Two protons and two neutrons in the 0f7/2 shell with a delta force: bounds on the lowest T = 0 level

Two protons and two neutrons occupy one j = 7/2 orbit, a finite basis of 16 states, as in the simplest model of ⁴⁴Ti on a ⁴⁰Ca core. In MeV,
H = −2 n₀ − 1.57 n₁ − 0.48 n₂ − 0.74 n₃ − 0.23 n₄ − 0.7 n₅ − 0.12 n₆ − 1.22 n₇,
where n_J counts the pairs of angular momentum J = 0, …, 7 (isospin 1 for even J, 0 for odd). The pair energies are those of an attractive contact force whose spin-triplet strength is 1.5 times its singlet strength, scaled and rounded. Bound E, the lowest of the 30 levels with isospin T = 0 and any total spin I.

After allowing for any numerical error, bounds are rounded outwards (lower ones down, upper ones up), and the certificate's collected terms down. Gaps and percentages come from the printed numbers.

⟨H⟩ depends only on the mean n_J ≥ 0, so minimizing it under any conditions that every state obeys bounds E from below. There are 4·3/2 = 6 pairs, so E ≥ 6·(−2) = −12. Written as a sum over pairs, T² fixes Y = n₀ + n₂ + n₄ + n₆ at T(T + 1)/2 + 3·4·2/8 = 3. These sum rules give −10.71, at n₀ = 3 and n₁ = 3.

The square of the rank-k multipole operator (k = 1, …, 7) can't be negative. Recoupled into pairs, it is G_k = 4 + 2 Σ R_k(J) n_J ≥ 0, with R_k(J) = −8(−1)^J{7/2 7/2 J; 7/2 7/2 k} (a 6j symbol). The isovector one (k ≥ 1) is G′_k = 12 + 2 (Σ_(J even) − 3 Σ_(J odd)) R_k(J) n_J ≥ 0. The SO(5) quasi-spin Casimir gives n₀ = [(4 − v)(18 − v)/4 + t(t + 1)]/8 at seniority v and reduced isospin t. State counting allows (v, t) = (0, 0), (2, 1) and (4, 0), with n₀ = 9/4, 5/4 and 0, so n₀ ≤ 9/4.

Of these 15 inequalities the minimum violates five. Each step imposes the violated one that raises the bound most. Only the closest runners-up are named, and bounds come from the unrounded minima.
1. G₃ = 4 − (462 n₀ + 286 n₁ + 22 n₂ − 186 n₃ − 202 n₄ + 6 n₅ + 238 n₆ − 98 n₇)/231 is −40/7 there. Imposing G₃ ≥ 0 gives E ≥ −9.22, at n₀ = 228/83, n₄ = 21/83 and n₇ = 3. In its place, G₅ (which was −2.3) would give −9.57, n₀ ≤ 9/4 would give −9.57 and G₁ (which was −7.6) would give −9.94.
2. Imposing n₀ ≤ 9/4 gives E ≥ −8.67, at n₀ = 9/4, n₁ = 27/64, n₂ = 3/4 and n₇ = 165/64. In its place, G₅ (which was −1.6) would give −8.80, G₇ (which was −1.5) would give −8.83 and G′₁ (which was −7.7) would give −8.99.
3. G′₁ = 12 − (126 n₀ − 354 n₁ + 102 n₂ − 234 n₃ + 46 n₄ − 18 n₅ − 42 n₆ + 294 n₇)/63 is −3.375 there. Imposing G′₁ ≥ 0 gives E ≥ −8.65, at n₀ = 9/4, n₁ ≈ 0.708, n₂ ≈ 0.260, n₄ ≈ 0.490 and n₇ ≈ 2.29. In its place, G₇ (which was −0.54) would give −8.66.
4. G₅ = 4 − (6006 n₀ + 286 n₁ − 3146 n₂ + 78 n₃ + 2678 n₄ − 2178 n₅ + 742 n₆ − 98 n₇)/3003 is −0.657 there. Imposing G₅ ≥ 0 gives E ≥ −8.58, at n₀ = 9/4, n₁ ≈ 0.561, n₂ ≈ 0.596, n₃ ≈ 0.215, n₄ ≈ 0.154 and n₇ ≈ 2.22.
5. G₇ = 4 − (12870 n₀ − 10010 n₁ + 6006 n₂ − 2730 n₃ + 910 n₄ − 210 n₅ + 30 n₆ − 2 n₇)/6435 is −0.113 there. Imposing G₇ ≥ 0 gives E ≥ −8.57, at n₀ = 131/59, n₁ ≈ 0.6073, n₂ ≈ 0.5799, n₃ = 9/59, n₄ ≈ 0.1998 and n₇ ≈ 2.240.
Now all 15 hold, and n₀ ≤ 9/4 is no longer tight. For a certificate, subtract the conditions with rounded multipliers, collect terms, and give all 6 pairs the lowest coefficient:
H ≥ H − 0.48 G₃ − 0.032 G′₁ − 0.163 G₅ − 0.0902 G₇ − 0.811 (Y − 3)
≥ −0.884 − 1.281 n₀ − 1.281 n₁ − 1.281 n₂ − 1.280 n₃ − 1.280 n₄ − 0.818 n₅ − 0.418 n₆ − 1.280 n₇
≥ −0.884 − 6·1.281 ≥ −8.57.
Leaving out one group at a time, the linear program falls to −9.03 without the odd-rank G_k and to −8.61 without the G′_k, and can spare seniority or the even-rank G_k.

Trial states in this sector bound E from above. The one of seniority 0, with n_J ≈ 2.25, 0.25, 0.14, 0.58, 0.25, 0.92, 0.36, 1.25, gives E ≤ −7.65. The best T = 0 vector in 72 determinants (20 ms), with n_J ≈ 2.06, 0.57, 0.60, 0.30, 0.25, 0.40, 0.09, 1.73, gives E ≤ −7.987. The best vector's excess of 0.583 MeV over −8.57 comes from the certificate's terms (multiplier times value in the unrounded state), led by 0.463·0.401 for n₅ (32%), 0.032·3.13 for G′₁ (17%), 0.48·0.198 for G₃ (16%), 0.163·0.554 for G₅ (15%) and 0.863·0.0900 for n₆ (13%). The other 7% is rounding and smaller terms.

For O of the form a†a†a† (T1) or a†a†a (T2), the three-body terms of O†O + OO† ≥ 0 cancel, which leaves 37 matrix conditions on the n_J, of size ≤ 8. Step 5 violates twelve, above all T2 at rank 9/2 and isospin 1/2. That one implies −64 n₀ + 215 n₁ + n₂ + 140 n₃ + 15 n₄ + 86 n₅ + 47 n₆ − 37 n₇ ≥ 0, where step 5 has −69, and this cut alone gives −8.43. With all 37, a minimum (uncertified) has n_J ≈ 2.03, 0.62, 0.70, 0.27, 0.22, 0.28, 0.05, 1.83.
conditions | E ≥ | gap | time
sum rules | −10.71 | 66% | <1 ms
linear program | −8.57 | 14% | 2 ms
+ T1 | −8.57 | 14% | 20 ms
+ T2 | −8.056 | 1.7% | 60 ms
Gaps to the upper bound are shares of the 4.136 MeV of binding below −3.851, the mean energy of all T = 0 states. So −8.056 ≤ E ≤ −7.987 MeV, with the lower bound from the T2 row, whose own certificate isn't printed.

With two protons, other numbers of neutrons and the least isospin that each allows, the two lower bounds and the upper one are:
neutrons | levels | linear program | + T1, T2 | E ≤
0 | 4 | −2.00 | −2.00 | −1.99
1 | 16 | −4.52 | −4.48 | −3.99
2 | 30 | −8.57 | −8.06 | −7.98
3 | 82 | −10.66 | −10.22 | −9.18
4 | 124 | −13.82 | −12.59 | −12.44
The second difference E(1) + E(3) − 2E(2) is therefore between 1.26 and 2.95 MeV. So E(2) lies below the mean of its neighbours.